Bounds on the lowest ²Σ⁺ and ⁴Σ⁺ levels of BeHe₂⁵⁺ (line, R = 1.5 bohr)

Three electrons move in the continuum around fixed nuclei: Be, He(1) and He(2) lie on a line in that order, with spacing R, where R = 1.5. In atomic units Ĥ = h₁ + h₂ + h₃ + 1/r₁₂ + 1/r₁₃ + 1/r₂₃, with h = −∇²/2 − 4/r_Be − 2/r_He(1) − 2/r_He(2). Energies omit the nuclear repulsion, 4/1.5 + 8/1.5 + 8/3 ≈ 10.667. The point group is C∞v, of whose rotations about the z axis only multiples of 45° are used to sort the states. In each of the sectors ²Σ⁺ (totally symmetric) and ⁴Σ⁺, the levels are E₀ ≤ E₁ ≤ …, with each multiplet counted once. Enclose E₀.

Bounds are rounded outwards (lower ones and ρ down, upper ones up). Percentage gaps come from the printed numbers.

The simplest bound unites the centres. With the hydrogen-like g_A = −∇²/2 − 8/r_A, h = (1/2)g_Be + (1/4)g_He(1) + (1/4)g_He(2), so dropping the repulsion and filling each g's shells gives at least −72 for doublets (1s² 2s) and −48 for quartets (1s 2s 2p). The states of h below −1.48 are counted by the eigenvalues above 1 of its Birman–Schwinger kernel. Expanding that in 1950 Sturmians, with a bound on the rest, shows that eigenvalue number 30 is at most 0.982, so there are only 29: 11×σ + 5×π + 3×δ + φ. Gaussian orbitals |i⟩ approximate those, and 3×π + 6×σ + δ more allow for correlation. Bounds on their residuals prove h ≥ Σ eᵢ|i⟩⟨i| − 1.48(1 − P), where P projects on all 43. These are the main ones used below, with their radius about the centre of charge, their mean inverse distance from each kind of centre (which shows where they sit) and their e:

orbital | √⟨r²⟩ | ⟨1/r_Be⟩ | ⟨1/r_He(1)⟩ | ⟨1/r_He(2)⟩ | e
1σ | 1.19 | 3.99 | 0.68 | 0.34 | −10.028
2σ | 0.886 | 0.75 | 2.08 | 0.70 | −5.966
3σ | 1.81 | 0.49 | 0.81 | 1.87 | −4.609
1π | 1.45 | 0.98 | 0.72 | 0.39 | −3.953
4σ | 1.9 | 1.03 | 0.64 | 0.36 | −3.468
5σ | 1.7 | 1.00 | 0.96 | 0.64 | −3.399
6σ | 2.1 | 0.54 | 0.69 | 0.63 | −2.688
1δ | 2.1 | 0.54 | 0.54 | 0.37 | −2.434
1φ | 3.0 | 0.37 | 0.38 | 0.31 | −1.633

Without repulsion a configuration has its bare energy, the sum of its e. Bazley's projection restores part of the repulsion: by Cauchy–Schwarz, 1/r₁₂ is at least the operator that is (Q r₁₂ Q)⁻¹ on a set Q of orbital pairs and 0 elsewhere. One use of it is to split Ĥ into pairs, as half the sum of hᵢ + hⱼ + 2/rᵢⱼ. Each term is then above −14.720 (³Σ⁺) as a triplet and −16.008 (¹Σ⁺) as a singlet. That gives (3/4)(−14.720 − 16.008) ≥ −23.046 for doublets, which have on average 3/2 pairs of each kind, and (3/2)(−14.720) ≥ −22.080 for quartets, whose three pairs are all triplets. With the three projected repulsions kept together, a state with an electron outside P is only known to lie above the other two electrons' bound plus that electron's −1.48. That is a ceiling on the bounds, at −17.933 − 1.48 = −19.413 for doublets and −15.331 − 1.48 = −16.811 for quartets. With all pairs in Q, the sectors with the lowest bounds are:

sector | lowest configuration | bare | configurations | E₀ ≥
²Σ⁺ | (1σ)² 2σ | −10.028 − 10.028 − 5.966 = −26.022 | 3333 | −22.604
²Π | (1σ)² 1π | −10.028 − 10.028 − 3.953 = −24.009 | 4424 | −20.423
²Δ | (1σ)² 1δ | −10.028 − 10.028 − 2.434 = −22.490 | 3265 | −19.444
²Φ | (1σ)² 1φ | −10.028 − 10.028 − 1.633 = −21.689 | 2170 | ceiling
⁴Σ⁺ | 1σ 2σ 3σ | −10.028 − 5.966 − 4.609 = −20.603 | 1402 | −18.889
⁴Π | 1σ 2σ 1π | −10.028 − 5.966 − 3.953 = −19.947 | 2100 | −17.878
⁴Δ | 1σ 2σ 1δ | −10.028 − 5.966 − 2.434 = −18.428 | 1508 | −16.823
⁴Σ⁻ | 1σ (1π)² | −10.028 − 3.953 − 3.953 = −17.934 | 943 | ceiling
⁴Φ | 1σ 2σ 1φ | −10.028 − 5.966 − 1.633 = −17.627 | 1008 | ceiling

The next bare energies in ²Σ⁺ are (1σ)² 3σ at −24.665, (1σ)² 4σ at −23.524 and (1σ)² 5σ at −23.455. The next bare energies in ⁴Σ⁺ are 1σ 2σ 4σ at −19.462, 1σ 2σ 5σ at −19.393 and 1σ 2σ 6σ at −18.682. With Q limited to pairs of the lowest orbitals (21 s in all), the ceiling and the first two levels' bounds are:

orbitals | ²Σ⁺ ceiling | E₀ ≥ | E₁ ≥ | ⁴Σ⁺ ceiling | E₀ ≥ | E₁ ≥
2 | −19.704 | −22.952 | −22.834 | −16.862 | −19.992 | −18.851
3 | −19.699 | −22.937 | −21.998 | −16.845 | −19.014 | −18.834
5 | −19.696 | −22.933 | −21.994 | −16.845 | −19.014 | −18.834
7 | −19.647 | −22.871 | −21.923 | −16.833 | −18.956 | −18.042
12 | −19.635 | −22.852 | −21.903 | −16.828 | −18.946 | −17.673
18 | −19.624 | −22.839 | −21.886 | −16.827 | −18.934 | −17.656
29 | −19.616 | −22.827 | −21.875 | −16.824 | −18.926 | −17.649
37 | −19.555 | −22.761 | −21.807 | −16.821 | −18.910 | −17.630
43 | −19.413 | −22.604 | −21.655 | −16.811 | −18.889 | −17.597

For a normalized ψ of K symmetrized correlated Gaussians, λ = ⟨Ĥ⟩ is an upper bound and r = (Ĥ − λ)ψ is the residual. If λ < ρ ≤ E₁, then (Ĥ − E₀)(Ĥ − ρ) ≥ 0, which gives Temple's E₀ ≥ λ − ‖r‖²/(ρ − λ). Even with half its kinetic energy, h is certified to stay above −21. So with T the electrons' kinetic energy and any s > 0, Ĥ + c ≥ (T + s)/2 for c = 63 + s/2. Dividing the product by Ĥ + c discounts the residual's short wavelengths, and gives the weighted bound E₀ ≥ λ − μ(ρ + c)/(ρ − λ) for a certified μ ≥ 2⟨r|(T + s)⁻¹|r⟩. Both norms are rounded up far enough to cover the rounding of λ.

²Σ⁺ has ρ = −21.655, s = 20 and c = 73:

K | λ | ‖r‖² | μ | Temple's bound | weighted bound | seconds
4 | −22.030 | 88.3 | 0.354 | −257.5 | −70.500 | 0.1
8 | −22.196 | 68.9 | 0.195 | −149.6 | −40.703 | 0.3
16 | −22.301 | 45.1 | 0.0754 | −92.2 | −28.294 | 0.7
32 | −22.335 | 28.5 | 0.0257 | −64.3 | −24.276 | 2.0
64 | −22.347 | 13.9 | 0.00619 | −42.5 | −22.807 | 7.3
128 | −22.349 | 7.31 | 0.00138 | −32.9 | −22.452 | 21
256 | −22.3503 | 3.76 | 0.000254 | −27.76 | −22.3691 | 78

In the last row ρ − λ = 0.6953, so the weighted bound subtracts 0.000254·51.345/0.6953 ≤ 0.0188.

⁴Σ⁺ has ρ = −17.597, s = 20 and c = 73:

K | λ | ‖r‖² | μ | Temple's bound | weighted bound | seconds
4 | −18.434 | 83.6 | 0.595 | −118.4 | −57.819 | 0.1
8 | −18.684 | 46.0 | 0.180 | −61.1 | −27.859 | 0.2
16 | −18.782 | 32.3 | 0.0719 | −46.1 | −22.144 | 0.6
32 | −18.822 | 18.4 | 0.0235 | −33.9 | −19.885 | 1.6
64 | −18.834 | 10.7 | 0.00814 | −27.49 | −19.199 | 5.9
128 | −18.8383 | 5.94 | 0.00175 | −23.63 | −18.9165 | 20
256 | −18.8390 | 3.15 | 0.000346 | −21.38 | −18.8545 | 75

In the last row ρ − λ = 1.2420, so the weighted bound subtracts 0.000346·55.403/1.2420 ≤ 0.0155.

Here are the lower bounds together. In brackets is each one's gap to the best upper bound, relative to the ionization energy (the ion's ground energy, from a separate trial function, less this level's upper bound: −17.702 + 22.350 = 4.648 for ²Σ⁺) and the mean electron repulsion (1.684 for ⁴Σ⁺).

method | ²Σ⁺ | ⁴Σ⁺
united centres | −72 (1068%) | −48 (1732%)
bare | −26.022 (79%) | −20.603 (105%)
pairs | −23.046 (15%) | −22.080 (192%)
Bazley, 43 orbitals | −22.604 (5.5%) | −18.889 (3.0%)
Temple | −27.76 (116%) | −21.38 (151%)
weighted | −22.3691 (0.40%) | −18.8545 (0.92%)
E₀ ∈ | [−22.3691, −22.3503] | [−18.8545, −18.8390]

⁴Σ⁺ − ²Σ⁺ is in [3.4958, 3.5301], and the first row whose bound on ⁴Σ⁺ proves that order is "bare". Adding at least 10.666 for the centres puts ²Σ⁺ above −11.704, at least 3.893 above separated ground-state Be²⁺ + He⁺ + He²⁺ (at most −(4 − 5/16)² − 2 ≤ −15.597, by a screened 1s² trial function). Adding at least 10.666 for the centres puts ⁴Σ⁺ above −8.189, at least 3.811 above separated ground-state Be³⁺ + He⁺ + He⁺ (−8 − 2 − 2 = −12). The lowest doublet is ²Σ⁺, as the same methods give ²Π ≥ −20.423, ²Δ ≥ −19.444 and at least −19.413 in every other sector. The lowest quartet is ⁴Σ⁺, as the same methods give ⁴Π ≥ −17.878, ⁴Δ ≥ −16.823 and at least −16.811 in every other sector. The last trial functions have these means, which are not bounds (Σ runs over the electrons or their pairs, and equivalent centres are averaged):

state | kinetic energy | r₁₂ | Σ1/rᵢⱼ | Σ1/r_Be | Σ1/r_He(1) | Σ1/r_He(2)
²Σ⁺ | 15.794 | 1.51 | 3.353 | 7.950 | 3.209 | 1.638
⁴Σ⁺ | 13.001 | 2.12 | 1.684 | 5.134 | 3.485 | 3.008